Temple's bound for Li₂H₅¹⁰⁺ as a piece of the square lattice

Nuclei 1–7, of charges 3, 1, 1, 1, 1, 1, 3, are fixed in the xy plane at (0,0), (0,1), (0,2), (1,2), (1,3), (2,3) and (3,3), in units of 0.5. An electron in ℝ³, at distances r₁, …, r₇ from them, has H = −½Δ − 3/r₁ − 1/r₂ − … − 1/r₆ − 3/r₇ in atomic units. We enclose its ground energy E from a trial function's mean ⟨H⟩ and variance σ².

Bounds are rounded outwards (lower ones down, upper ones up), and gaps come from the printed numbers. Each basis's ⟨H⟩ and Eckart's numerator are rounded up, and ρ and Eckart's denominator down.

The point group C₂v makes the sites within {1,7}, {2,6} and {3,5} equivalent. The distances, which the sums use unrounded, are
site | to 1 | to 2 | to 3 | to 4 | to 5 | to 6 | to 7 | others' charge/distance, summed | ⟨H⟩ in its 1s orbital
1 | 0 | 0.5 | 1 | 1.12 | 1.58 | 1.80 | 2.12 | 6.50 | −10.7
2 | 0.5 | 0 | 0.5 | 0.707 | 1.12 | 1.41 | 1.80 | 12.7 | −7.75
3 | 1 | 0.5 | 0 | 0.5 | 0.707 | 1.12 | 1.58 | 11.2 | −7.69
4 | 1.12 | 0.707 | 0.5 | 0 | 0.5 | 0.707 | 1.12 | 12.2 | −8.10

The ground state has no node, so the group leaves it unchanged, and all trial functions below are invariant too. If ρ is at most the next level of that symmetry, then ⟨(H−E)(H−ρ)⟩ ≥ 0, so E ≥ ⟨H⟩ − σ²/(ρ − ⟨H⟩) once ⟨H⟩ < ρ. Birman–Schwinger with N Sturmian shells on each of the 7 sites and a bounded tail certifies these floors under the first three such levels:
N | lowest | second | third | time
2 | −16.7 | −12.7 | −9.76 | 40 ms
4 | −12.8 | −10.3 | −7.31 | 30 ms
6 | −12.1 | −9.67 | −7.11 | 80 ms
8 | −12.0 | −9.48 | −7.07 | 0.2 s
12 | −11.92 | −9.383 | −7.056 | 2.9 s
So take ρ = −9.39.

As a first trial function u, add up
−e^(−0.8rᵢ²) + 10e^(−6rᵢ²) for i = 1,7;
3e^(−0.8rᵢ²) + 7e^(−6rᵢ²) for i = 2,6;
−2e^(−0.8rᵢ²) + 3e^(−6rᵢ²) for i = 3,5;
4e^(−0.8r₄²) + 7e^(−6r₄²).
With T = −½Δ and V = T − H, normalized u has ⟨T⟩ = 3.44, ⟨V⟩ = 15.08, ‖Tu‖² = 33.6, 2⟨Tu,Vu⟩ = 142.8 and ⟨V²⟩ = 260.8. So ⟨H⟩ is in [−11.64, −11.63] and σ² = ‖Hu‖² − ⟨H⟩² ≈ 33.6 − 142.8 + 260.8 − 135.4, from unrounded integrals, is at most 16.2, which gives E ≥ −11.64 − 16.2/2.24 ≥ −18.9.

Now give each site Gaussians with exponents 0.15×2.5ʲ, j = 0–31 for s, 1–10 for p, 1–6 for d and 2–4 for f, and keep their combinations of that symmetry; the interval integrals take 44 s. Temple uses the Ritz vector, and Lehmann's bound is Temple's maximized over the basis, which grows in j or in angular momentum, whichever gives the smaller σ². The split is the percentage of σ² within 0.05 of a site, from 0.05 to 0.5, and beyond 0.5 (uncertified).
basis | size | ⟨H⟩ | σ² ≤ | split | Temple | Lehmann | its gap/(−E)
s, j≤3 | 16 | −11.51 | 11.4 | 37/53/10 | −16.9 | −14.8 | 28%
s, j≤6 | 28 | −11.86 | 9.75 | 84/15/1 | −15.9 | −13.0 | 9.6%
s, j≤10 | 44 | −11.873 | 2.36 | 82/16/2 | −12.83 | −12.26 | 3.3%
s, j≤15 | 64 | −11.873 | 0.629 | 33/58/9 | −12.13 | −12.08 | 1.7%
sp, j≤15 | 134 | −11.8939 | 0.221 | 92/7/1 | −11.983 | −11.938 | 0.37%
sp, j≤20 | 154 | −11.8939 | 0.0397 | 56/36/8 | −11.910 | −11.908 | 0.12%
sp, j≤25 | 174 | −11.89396 | 0.0208 | 16/70/14 | −11.9023 | −11.9010 | 0.059%
spd, j≤25 | 240 | −11.894294 | 0.00262 | 82/11/7 | −11.89535 | −11.89529 | 0.0084%
spd, j≤31 | 264 | −11.894294 | 0.000658 | 27/45/28 | −11.89456 | −11.89453 | 0.0020%
spdf, j≤31 | 306 | −11.894299 | 0.000454 | 39/46/15 | −11.89449 | −11.89446 | 0.0014%
In the last row Temple's bound is 0.000454/2.50 ≈ 0.00018 under ⟨H⟩, and beats the Sturmian floor −11.92.

Raising the top exponent from 139698 to 1.4×10⁷ divides σ² by 5.6 and lifts Temple's bound by 0.073, while the unrounded ⟨H⟩ moves by 5×10⁻⁸. A missing cusp costs variance in proportion to (charge × ψ)² at the site. The best ψ has |ψ| = 1.5 at {1,7}, |ψ| = 0.95 at {2,6}, |ψ| = 0.68 at {3,5} and |ψ| = 0.90 at {4}, which, counting every site, predicts shares of 92%, 4%, 2% and 2%; within 0.05 of the sites, the row sp, j≤15 has 92%, 4%, 2% and 2% (rounded to total 100%). In the row s, j≤6, Lehmann's vector cuts Temple's error, measured from −11.894299, 3.6-fold although only 69% of it is the wanted state; 31% is the last row's second Ritz state, at −9.34.

Leaving out some of the 306 functions moves the two unrounded bounds as follows:
left out | ⟨H⟩ rises by | Lehmann falls by
j>10 | 5.2×10⁻⁵ | 0.19
exponents up to 0.375 | 3.0×10⁻⁶ | 2.1×10⁻⁵
p | 0.00045 | 0.019
d | 0.00011 | 0.0035
f | 4.5×10⁻⁶ | 6.5×10⁻⁵
those on {1,7} | 0.087 | 0.063
those on {2,6} | 0.0062 | 0.36
those on {3,5} | 0.0028 | 0.028
those on {4} | 0.0029 | 0.028

The second level's floor from N = 2, −12.7, is under E itself and can't serve as ρ. With ρ = −10.3 from N = 4, Temple's last gap would be 0.00028 in place of 0.00018. Ignoring symmetry, ρ couldn't exceed the first excited level, about −11.208 (uncertified), which would widen the gap at least 3.6-fold. Lehmann's method with two levels under ρ = −7.06 gives E ≥ −11.89439. Its floor for the second level of this symmetry, with the second Ritz value, puts that level in [−9.33671, −9.33652], which is [2.55758, 2.55787] above E. By Eckart's inequality, at most (⟨H⟩ − E)/(ρ − E) ≤ 9.1×10⁻⁵/2.50 ≤ 3.7×10⁻⁵ of the last Ritz vector's squared norm lies outside the true state. Altogether −11.89439 ≤ E ≤ −11.894299.